A ground-state bootstrap for a spin-½ chain with XXX, XXZ and ZXX terms

Each site n ∈ ℤ has a spin ½, with Pauli matrices Xₙ, Yₙ, Zₙ, and

H = Σₙ [−XₙXₙ₊₁Xₙ₊₂ + XₙXₙ₊₁Zₙ₊₂ + ZₙXₙ₊₁Xₙ₊₂].

Without a trial state, bound ⟨ZₙXₙ₊₁Xₙ₊₂⟩ and the energy per site, e, in every translation-invariant ground state.

Bounds are rounded outwards (lower ones down, upper ones up). Widths and percentages come from the printed bounds.

A ground state is stationary and no local operator A can lower its energy, so ⟨[H, A]⟩ = 0 and ⟨A†[H, A]⟩ ≥ 0. Here

[H, Xₙ] = 2i(Xₙ₋₂Xₙ₋₁Yₙ + YₙXₙ₊₁Xₙ₊₂),
[H, Yₙ] = 2i(−Xₙ₋₂Xₙ₋₁Xₙ − Xₙ₋₂Xₙ₋₁Zₙ + Zₙ₋₂Xₙ₋₁Zₙ − Xₙ₋₁ZₙXₙ₊₁ + Xₙ₋₁ZₙZₙ₊₁ + Zₙ₋₁ZₙXₙ₊₁ − XₙXₙ₊₁Xₙ₊₂ − ZₙXₙ₊₁Xₙ₊₂ + ZₙXₙ₊₁Zₙ₊₂),
[H, Zₙ] = 2i(Xₙ₋₂Xₙ₋₁Yₙ − Zₙ₋₂Xₙ₋₁Yₙ + Xₙ₋₁YₙXₙ₊₁ − Xₙ₋₁YₙZₙ₊₁ − Zₙ₋₁YₙXₙ₊₁ + YₙXₙ₊₁Xₙ₊₂ − YₙXₙ₊₁Zₙ₊₂).

A semidefinite program over locally translation-invariant density matrices on three spins gives only ⟨ZₙXₙ₊₁Xₙ₊₂⟩ ≥ −1. Each line adds one equation, or the real part of one inequality, rescaled and with its strings translated to the origin. It was picked for its gain and brevity, from up to 12 violated ones tried at that step. Its value at the previous optimum and the program's new bound follow. Any last steps that gained almost nothing are left out.
- A = Y₁: ⟨2X₁X₂X₃ + X₁X₂Z₃ + X₁Z₂X₃ − X₁Z₂Z₃ + Z₁X₂X₃ − 2Z₁X₂Z₃ − Z₁Z₂X₃⟩ = 0 (was −1.00), and still ⟨ZₙXₙ₊₁Xₙ₊₂⟩ ≥ −1.
- A = X₁X₂ − 2X₁Z₂ − Z₁Z₂: ⟨5X₁X₂X₃ − 8X₁X₂Z₃ − 2Z₁X₂X₃ − 2Z₁X₂Z₃⟩ ≥ 0 (was −6.00), and now ⟨ZₙXₙ₊₁Xₙ₊₂⟩ ≥ −0.974.

Starting afresh from ⟨ZₙXₙ₊₁Xₙ₊₂⟩ ≤ 1:
- A = Z₁ − 3iZ₁Y₂: ⟨21X₁X₂X₃ − 8X₁X₂Z₃ + 3X₁Z₂X₃ − 3X₁Z₂Z₃ − 32Z₁X₂X₃ + 3Z₁Z₂X₃⟩ ≥ 0 (was −32.00), and now ⟨ZₙXₙ₊₁Xₙ₊₂⟩ ≤ 0.675.
- A = 2X₁X₂ − 2Z₁X₂ − Z₁Z₂: ⟨3X₁X₂X₃ − 4X₁X₂Z₃ − X₁Z₂X₃ + X₁Z₂Z₃ − 10Z₁X₂X₃ − 4Z₁X₂Z₃ − Z₁Z₂X₃⟩ ≥ 0 (was −5.21), and now ⟨ZₙXₙ₊₁Xₙ₊₂⟩ ≤ 0.522.
- A = Y₁: ⟨2X₁X₂X₃ + X₁X₂Z₃ + X₁Z₂X₃ − X₁Z₂Z₃ + Z₁X₂X₃ − 2Z₁X₂Z₃ − Z₁Z₂X₃⟩ = 0 (was 2.41), and now ⟨ZₙXₙ₊₁Xₙ₊₂⟩ ≤ 0.468.
- A = X₁ − Z₁ + 2iZ₁Y₂: ⟨9X₁X₂X₃ − 4X₁X₂Z₃ − X₁Z₂X₃ − 3X₁Z₂Z₃ − 16Z₁X₂X₃ − 2Z₁X₂Z₃ + Z₁Z₂X₃⟩ ≥ 0 (was −1.18), and now ⟨ZₙXₙ₊₁Xₙ₊₂⟩ ≤ 0.454.

Starting afresh from e ≤ 2.237:
- A = Z₁Z₂: ⟨X₁X₂X₃ − X₁X₂Z₃ − Z₁X₂X₃⟩ ≥ 0 (was −2.24), and now e ≤ 0.001.

The state may be averaged over complex conjugation and over the Pauli strings that commute with H, which settles many equations. With the remaining ones that fit the window (for single strings A within it), and the inequalities of all A on k adjacent spins, the bounds are as follows. Widths are those of e, relative to the estimate |e| ≈ 1.48323 from the trial state below.

spins | k | equations | ⟨ZₙXₙ₊₁Xₙ₊₂⟩ | e | width / |e| | time
3 | 2 | 1 | −0.972 to 0.408 | −2.237 to 0.001 | 151% | 0.09 s
4 | 2 | 1 | −0.693 to 0.318 | −1.625 to 0.001 | 110% | 0.09 s
5 | 3 | 2 | −0.563 to −0.079 | −1.528 to −0.527 | 67% | 0.3 s
6 | 4 | 28 | −0.519 to −0.256 | −1.528 to −0.852 | 46% | 4 s

A matrix-product state of bond dimension 32 has ⟨ZₙXₙ₊₁Xₙ₊₂⟩ = −0.3823 and proves e ≤ −1.48323. On six spins:

conditions | ⟨ZₙXₙ₊₁Xₙ₊₂⟩
equations only | −0.555 to 0.555
equations, k = 1 | −0.555 to 0.505
equations, k = 2 | −0.555 to 0.253
equations, k = 3 | −0.552 to −0.119
equations, k = 4 | −0.519 to −0.256
e ≤ −1.48323 only | −0.515 to −0.333
equations, k = 4, e ≤ −1.48323 | −0.449 to −0.377

The interval from commutators, of width 0.263, is 1.4 times wider than the one from the trial energy, of width 0.182. On six spins positivity alone gives e ≥ −1.528, and commutators add nothing to these digits. Without a trial state, the best bounds are −0.519 ≤ ⟨ZₙXₙ₊₁Xₙ₊₂⟩ ≤ −0.256 and −1.528 ≤ e ≤ −0.852. They come from the first table's row for six spins. The programs' certificates are not printed.